First hole band in a continuum model of alternately twisted trilayer MoS₂ at 2°

Take a moiré period of 9.1 nm and a mass of 0.55 mₑ, rounded so that a wave p = (h, j), in reciprocal vectors 60° apart, costs 44|p|² = 44(h² + hj + j²) meV. Summing over g = (1, 0), (−1, 1), (0, −1), and with illustrative couplings, one valley's holes see −30 Σ cos(g·r + 145°) in layer 1, −60 Σ cos(g·r − 145°) in layer 2 and −30 Σ cos(g·r + 145°) in layer 3. Tunnelling out of layer 2 multiplies by −18 Σ exp(iq·r), over q = (−1/3, −1/3), (2/3, −1/3), (−1/3, 2/3). Bloch vector k has p = k + G + K in layers 1 and 3 and k + G − K in layer 2, with K = (1/3, 1/3). G is any reciprocal vector. With bands E₁(k) ≤ E₂(k) ≤ …, bound the first one's width W and the gap Δ = min E₂ − max E₁, and test whether the band is topological.

Bounds not marked as approximate are rounded outwards (lower ones down, upper ones up), scaled squared distances up and margins down. Percentages and bounds on W and Δ come from the printed numbers.

The potential is at least −163.2 and the tunnelling at most 76.4 in norm, so H ≥ 44|p|² − 239.6. Using that on the waves beyond a cutoff, in the Schur complement, gives a lower matrix to set against Ritz's. At Γ and ±K, combine each wave with its turns by 120°, which takes (1, 0) to (−1, 1), and by 240°, weighted by 1, ωᵐ and ω²ᵐ, with ω = exp(2πi/3). H conserves this rotation index m, and the waves with |p|² ≤ 1/3 give these small matrices:

k | m | layer: diagonal entry | size of coupling | lowest level ≤ | with more waves
Γ | 0 | 1: 44/3 − 30 cos 145° ≈ 39.241; 2: 44/3 − 60 cos 145° ≈ 63.816; 3: 44/3 − 30 cos 145° ≈ 39.241 | 36, 36 | −0.844 | [−24.343, −24.342]
Γ | 1 | 1: 44/3 − 30 cos 265° ≈ 17.281; 2: 44/3 − 60 cos 265° ≈ 19.896; 3: 44/3 − 30 cos 265° ≈ 17.281 | 18, 18 | −6.900 | [−34.333, −34.332]
Γ | 2 | 1: 44/3 − 30 cos 25° ≈ −12.523; 2: 44/3 − 60 cos 25° ≈ −39.712; 3: 44/3 − 30 cos 25° ≈ −12.523 | 18, 18 | −54.975 | [−87.779, −87.778]
K | 0 | 1: 44/3 − 30 cos 145° ≈ 39.241; 2: 0; 3: 44/3 − 30 cos 145° ≈ 39.241 | 18√3, 18√3 | −28.638 | [−87.966, −87.965]
K | 1 | 1: 44/3 − 30 cos 25° ≈ −12.5226; 3: 44/3 − 30 cos 25° ≈ −12.5226 | 0 | −12.522 | [−36.152, −36.151]
K | 2 | 1: 44/3 − 30 cos 265° ≈ 17.2813; 3: 44/3 − 30 cos 265° ≈ 17.2813 | 0 | 17.282 | [−30.528, −30.527]
−K | 0 | 1: 0; 2: 44/3 − 60 cos 145° ≈ 63.816; 3: 0 | 18√3, 18√3 | −22.517 | [−43.367, −43.366]
−K | 1 | 2: 44/3 − 60 cos 25° ≈ −39.7118 | – | −39.711 | [−87.664, −87.663]
−K | 2 | 2: 44/3 − 60 cos 265° ≈ 19.89601 | – | 19.897 | [−26.986, −26.985]

In the whole zone |k| ≤ 1/√3, and one lower matrix serves for all levels below −33 if the omitted waves lie higher:

waves | omitted waves at least | upper − lower for E₁ and E₂ at the corners
36 | 44(√(13/3) − 1/√3)² − 239.6 ≈ −140 | no bound
63 | 44(√(19/3) − 1/√3)² − 239.6 ≈ −74 | no bound
108 | 44(√(31/3) − 1/√3)² − 239.6 ≈ 66 | up to about 0.36
162 | 44(√(49/3) − 1/√3)² − 239.6 ≈ 288 | up to about 0.0033
270 | 44(√(76/3) − 1/√3)² − 239.6 ≈ 634 | up to about 4.2×10⁻⁶

The rotations and a mirror with complex conjugation leave 1/6 of the zone, a triangle with corners Γ = (0, 0), K′ = (2/3, −1/3) and K = (1/3, 1/3) (K′ is equivalent to −K). Cut it into cells, and let μ ≤ E₁ be the lower matrix's least eigenvalue. For any point c, μ − 44|k − c|² is concave in k, so its least value at the corners bounds the whole cell. With rounded entries, four triangles give E₁ ≥ −90.611:

corners | μ there | c | 44 × squared distance to c | least difference
Γ, (1/3, −1/6), (1/6, 1/6) | −87.779, −87.749, −87.850 | (0.17, 0) | 1.272, 1.199, 1.199 | −89.051
(1/6, 1/6), (1/3, −1/6), K | −87.850, −87.749, −87.966 | (0.33, 0.09) | 0.882, 2.862, 2.642 | −90.611
(1/3, −1/6), (1/2, 0), K | −87.749, −87.813, −87.966 | (0.33, 0.09) | 2.862, 0.955, 2.642 | −90.611
(1/3, −1/6), K′, (1/2, 0) | −87.749, −87.664, −87.813 | (0.5, −0.16) | 1.274, 1.274, 1.127 | −89.023

From above, freeze each cell's lowest state at its centre. Its energy is convex in k, so the corners prove E₁ ≤ −84.829:

corners | frozen state's energy there
Γ, (1/3, −1/6), (1/6, 1/6) | −86.549, −86.541, −86.603
(1/6, 1/6), (1/3, −1/6), K | −87.456, −84.854, −85.165
(1/3, −1/6), (1/2, 0), K | −84.829, −87.412, −85.189
(1/3, −1/6), K′, (1/2, 0) | −86.511, −86.403, −86.550

E₂ is bounded from below like E₁, after adding to the lower matrix a large multiple of the projector on the centre's lowest state, which has rank one. Conversely, E₁ ≤ −87.96593 at K, E₁ ≥ −87.66335 at −K and E₂ ≤ −43.36648 at K′, so Δ ≤ 44.29687 and W ≥ 0.30258. The slack is the distance to that, as a share of it. Now bisect the worst cell repeatedly, each half keeping its parent's bound if that is better. Here the corner values and distances aren't rounded.

triangles, at most | min E₁ ≥ | max E₁ ≤ | min E₂ ≥ | W ≤ | slack | time
4 | −90.609 | −84.829 | −43.575 | 5.780 | 1810% | 2.1 s
16 | −88.601 | −86.950 | −43.367 | 1.651 | 446% | 9.0 s
64 | −88.015 | −87.546 | −43.367 | 0.469 | 55% | 23 s
256 | −87.96595 | −87.66306 | −43.36654 | 0.30289 | 0.10% | 81 s

So 0.30258 ≤ W ≤ 0.30289 and 44.29652 ≤ Δ ≤ 44.29687 meV. The band is isolated, with Δ/W ≥ 146, and has m = 2, 0 and 1 at Γ, K and −K. Up to sign, their sum is the Chern number modulo 3, so that is a multiple of 3, perhaps zero.

As the tunnelling varies from its 18 meV, these are the lowest state's m and the least margin by which it lies below the next:

tunnelling | Γ | K | −K
2 | 2, by 56 | 0, by 56 | 1, by 55
5 | 2, by 56 | 0, by 56 | 1, by 54
12 | 2, by 55 | 0, by 54 | 1, by 49
30 | 2, by 39 | 0, by 44 | 1, by 30